Frustrating spins 1/2 on a triangular prism with all its sides capped

All 9 sites have spin s = 1/2. H = Σ J Sᵢ·Sⱼ over 21 bonds:
J = 4 on 1–9, 2–7, 3–8, 4–9, 5–7, 6–8
J = 1 on 1–7, 2–8, 3–9, 4–7, 5–8, 6–9
J = x on 1–2, 1–3, 1–4, 2–3, 2–5, 3–6, 4–5, 4–6, 5–6
As x rises from 0, bound the first point x* at which the ground state's total spin changes.

Bounds are rounded outwards (lower ones down, upper ones up), and the intercepts and slopes of the states' lines are rounded up. Percentages come from the printed bounds.

Write H = A + xB. For x ≤ 0, Lieb–Mattis applies to the sublattices {1…6} and {7,8,9}, of spins 6×1/2 = 3 and 3×1/2 = 3/2, so S = 3/2. Let E be the lowest energy with S = 3/2, and F that of the other 4 sectors. Certified diagonalization (<0.1 s) gives, at x = 0:
S | multiplets | energy ≥ | slope ⟨B⟩ ≤
1/2 | 42 | −11.805 | 0.204
3/2 | 48 | −12.615 | 1.740
5/2 | 27 | −6.793 | 2.074
7/2 | 8 | −0.001 | 2.251
9/2 | 1 | 7.499 | 2.251

Split B into solvable pieces, with S(…) summing spins:
  0.5 S₁·S(2,3,4) ≥ −0.5×(1/2)×(3/2 + 1) = −0.625; likewise S₂·S(1,3,5), S₃·S(1,2,6), S₄·S(1,5,6), S₅·S(2,4,6) and S₆·S(3,4,5)
Pairs in several pieces get their full J: 2×0.5 = 1 on 1–2, 1–4 (and pairs equivalent by symmetry). So B ≥ −6×0.625 = −3.75. By Weyl, F ≥ −11.805 − 3.75x while E's state at x = 0 gives E ≤ −12.614 + 1.74x, so x* ≥ 0.809/5.49 ≥ 0.147.

E and F are concave, so they lie above their chords and below their states' lines ⟨A⟩ + x⟨B⟩. The spin holds while one of E's lines is under F's chords, and has changed once one of F's lines is under E's chords. A coarse scan first finds the spin changed at x = 1, so start there.
x = 1: E ≥ −10.994 with line −12.466 + 1.473x, and F ≥ −11.705 (S = 1/2) with line −11.683 − 0.021x.
  −12.614 + 1.74x minus F's chord is −0.809 at 0 and 0.831 at 1, so x* ≥ 1×0.809/1.64 ≥ 0.493.
  −11.683 − 0.021x minus E's chord is 0.932 at 0 and −0.71 at 1, so x* ≤ 1×0.932/1.642 ≤ 0.568.
x = 0.55: E ≥ −11.691 with line −12.579 + 1.617x, and F ≥ −11.722 (S = 1/2) with line −11.772 + 0.094x.
  −12.579 + 1.617x minus F's chord is −0.774 at 0 and 0.03235 at 0.55, so x* ≥ 0.55×0.774/0.80635 ≥ 0.5279.
  −11.772 + 0.094x minus E's chord is 0.843 at 0 and −0.0293 at 0.55, so x* ≤ 0.55×0.843/0.8723 ≤ 0.5316.
x = 0.53: E ≥ −11.7228 with line −12.582 + 1.6214x, and F ≥ −11.7232 (S = 1/2) with line −11.7749 + 0.0978x.
  −12.582 + 1.6214x minus F's chord is −0.777 at 0 and 0.000542 at 0.53, so x* ≥ 0.53×0.777/0.777542 ≥ 0.5296.
  −11.7749 + 0.0978x minus E's chord is 0.8401 at 0 and −0.000266 at 0.53, so x* ≤ 0.53×0.8401/0.840366 ≤ 0.5299.

So 0.5296 ≤ x* ≤ 0.5299. The width is 0.057% of the lower end, and Weyl's bound reached 28% of that end. To first order in x, S = 1/2 would cross at (−11.805 + 12.615)/(1.74 − 0.204) ≈ 0.527. Classical spins start to cant near 0.800. Further diagonalization finds a ground state with S = 1/2 at x = 0.531, 1, 1.5, 2, 3, 5 and 10.